22 + 12 + 3 unequal charges on the sphere S² with the logarithmic repulsion −ln r

37 classical particles lie on the unit sphere in ℝ³: 22 of kind A with charge q = 1, 12 of kind B with charge q = 4 and 3 of kind C with charge q = 6. A pair at chord distance r has the energy qq′ times −ln r. Enclose the lowest total energy E₀.

Bounds are rounded outwards (lower ones down, upper ones up). Unless stated otherwise, gaps come from the printed bounds, and shares of the gap are rounded so that they add up.

With t = x·y = 1 − r²/2, two unit charges have f(t) = −½ ln(2 − 2t). The zonal polynomials of S² are P₁ = t, P₂ = (3t² − 1)/2, P₃ = (5t³ − 3t)/2, P₄ = (35t⁴ − 30t² + 3)/8, … By the addition theorem, Σ_ij z_i z_j P_k(t_ij) ≥ 0 for any weights z.

First take z = q. Then any h = Σ c_k P_k ≤ f with c₁, c₂, … ≥ 0 gives E₀ ≥ [7744c₀ − 322h(1)]/2, as Σq = 88 and Σq² = 322. That is the Delsarte–Yudin problem for M = 3872/161 ≈ 24.05 equal particles. If their low multipoles vanished, a particle's partners would have Σ t^j = M⟨t^j⟩ − 1, with the uniform average ⟨t^j⟩, that is −1, 7.0166, −1, 3.8099, −1, 2.4357, … The best h of degree m touches f at the nodes t of their Gauss or Radau rule, with weights w, and proves 161 Σ w f. The table skips some m, and uses the unrounded t and w.
m | t (w) | f(t) | lower bound
1 | −0.043 (23.05) | −0.3678 | −1365
2 | −1 (5.73), 0.273 (17.32) | −0.6931, −0.1873 | −1162
3 | −0.600 (11.39), 0.500 (11.66) | −0.5816, 0.0001878 | −1066.0
4 | −1 (2.51), −0.333 (11.6), 0.600 (8.95) | −0.6931, −0.4904, 0.1119 | −1034.2
5 | −0.792 (6.16), −0.075 (9.97), 0.668 (6.93) | −0.6384, −0.3829, 0.2053 | −1018.3
7 | −0.891 (3.32), −0.464 (6.64), 0.147 (7.56), 0.711 (5.52) | −0.6650, −0.5371, −0.2672, 0.2737 | −1011.7

A single h touches f at the same t for all pairs, whatever their charges. Instead give pairs of the kinds a and b their own h_ab = c_ab + Σ G_k[a, b] P_k ≤ f. If the matrices G_k are positive semidefinite, each multipole term T_k = ½ Σ_ij q_i q_j G_k[a_i, a_j] P_k(t_ij) is nonnegative, and E is a constant plus Σ_pairs qq′(f − h_ab) + Σ T_k. A certificate of degree 3, checked in interval arithmetic, is
h_AA = −0.24557 + 0.65 P₁ + 0.2578 P₂ + 0.12 P₃
h_AB = −0.24546 + 0.6349 P₁ + 0.2409 P₂ + 0.0976 P₃
h_AC = −0.24651 + 0.6247 P₁ + 0.2296 P₂ + 0.0849 P₃
h_BB = −0.24718 + 0.6203 P₁ + 0.2253 P₂ + 0.0798 P₃
h_BC = −0.24911 + 0.6103 P₁ + 0.2146 P₂ + 0.0696 P₃
h_CC = −0.25153 + 0.6005 P₁ + 0.2045 P₂ + 0.0608 P₃
The G_k pass an exact positivity test, with determinants 3.0×10⁻⁹, 7.7×10⁻¹¹, 8.0×10⁻¹⁰. The constant is qq′c_ab for each pair, less ½q² Σ_k G_k[a, a] for each particle:
E₀ ≥ 231 × (−0.24557) + 1056 × (−0.24546) + 396 × (−0.24651) + 1056 × (−0.24718) + 864 × (−0.24911) + 108 × (−0.25153) − 11 × 1.0278 − 96 × 0.9254 − 54 × 0.8658 = −1063.86615.

Semidefinite programs give the best certificates. The middle columns are the dual optimum's nearest shell with at least 0.05 partners, as t (partners), and are uncertified.
degree | A around A | A around B | A around C | B around B | B around C | C around C | lower bound | seconds
1 | 0.019 (21) | −0.015 (22) | −0.041 (22) | −0.052 (11) | −0.077 (12) | −0.104 (2) | −1365 | 0.1
2 | 0.359 (16.71) | 0.311 (16.39) | 0.276 (15.62) | 0.26 (8.48) | 0.223 (8.59) | 0.185 (2) | −1161 | 0.2
3 | 0.606 (12.06) | 0.546 (11.34) | 0.501 (8.24) | 0.482 (5.22) | 0.435 (7.11) | 0.385 (0.96) | −1063.81 | 0.2
7 | 0.874 (6.7) | 0.778 (2.59) | 0.688 (7.11) | 0.677 (4.14) | 0.584 (2.11) | 0.49 (1.87) | −1004.56 | 0.5
11 | 0.914 (2.78) | 0.806 (4.16) | 0.75 (3.45) | 0.666 (2.9) | 0.597 (3.11) | 0.524 (1.32) | −1001.616 | 0.96
18 | 0.92 (1.9) | 0.817 (3.89) | 0.757 (4.8) | 0.678 (2.76) | 0.603 (1.92) | 0.523 (1.35) | −1001.041 | 2.1
24 | 0.92 (1.82) | 0.817 (3.95) | 0.757 (4.89) | 0.677 (2.63) | 0.603 (2.27) | 0.522 (0.99) | −1001.040 | 3.1

The best of 800 numerical descents (point group C1) has its nearest pairs in these ranges (up to four in a row).
pairs | t (partners) | energy of all such pairs
A around A | 0.94 to −0.42 (15.18), −0.49 to −0.98 (5.82) | −47.6696
A around B | 0.85 to −1 (22) | −233.6551
A around C | 0.78 to 0.7 (4.67), 0.49 to 0.41 (1), 0.23 (0.33), 0.15 (0.33) | −110.0991
B around B | 0.7 to 0.66 (2.17), 0.5 (0.17), 0.41 to 0.32 (1), 0.11 to −0.08 (2.17) | −326.9582
B around C | 0.62 to 0.56 (3.67), 0.31 to 0.19 (3), −0.06 (0.33), −0.18 to −0.22 (0.67) | −229.9067
C around C | −0.13 (1.33), −0.82 (0.67) | −52.5350
So −1001.040 ≤ E₀ ≤ −1000.823. Relative to the correlation energy (the 284.1 saved over random positions), the gap is 3.8% with a single h of degree 7, and with matrices 128% at degree 1, 56% at 2, 22% at 3, 1.3% at 7, 0.28% at 11, 0.077% at 18 and 0.076% at 24.

From unrounded values, the last gap comes from f − h on AB pairs (19%), f − h on AA pairs (10%), T₁₂ (8%), T₁₃ (7%) and other terms, each no larger (56% in all). In the degree-24 certificate, the top eigenvectors of G₁, G₂, …, times the charges, weight a C 5.66, 5, 4.09, 3.02, 1.87, 0.75, −0.22, −0.97 times as much as an A, against the charge ratio 6.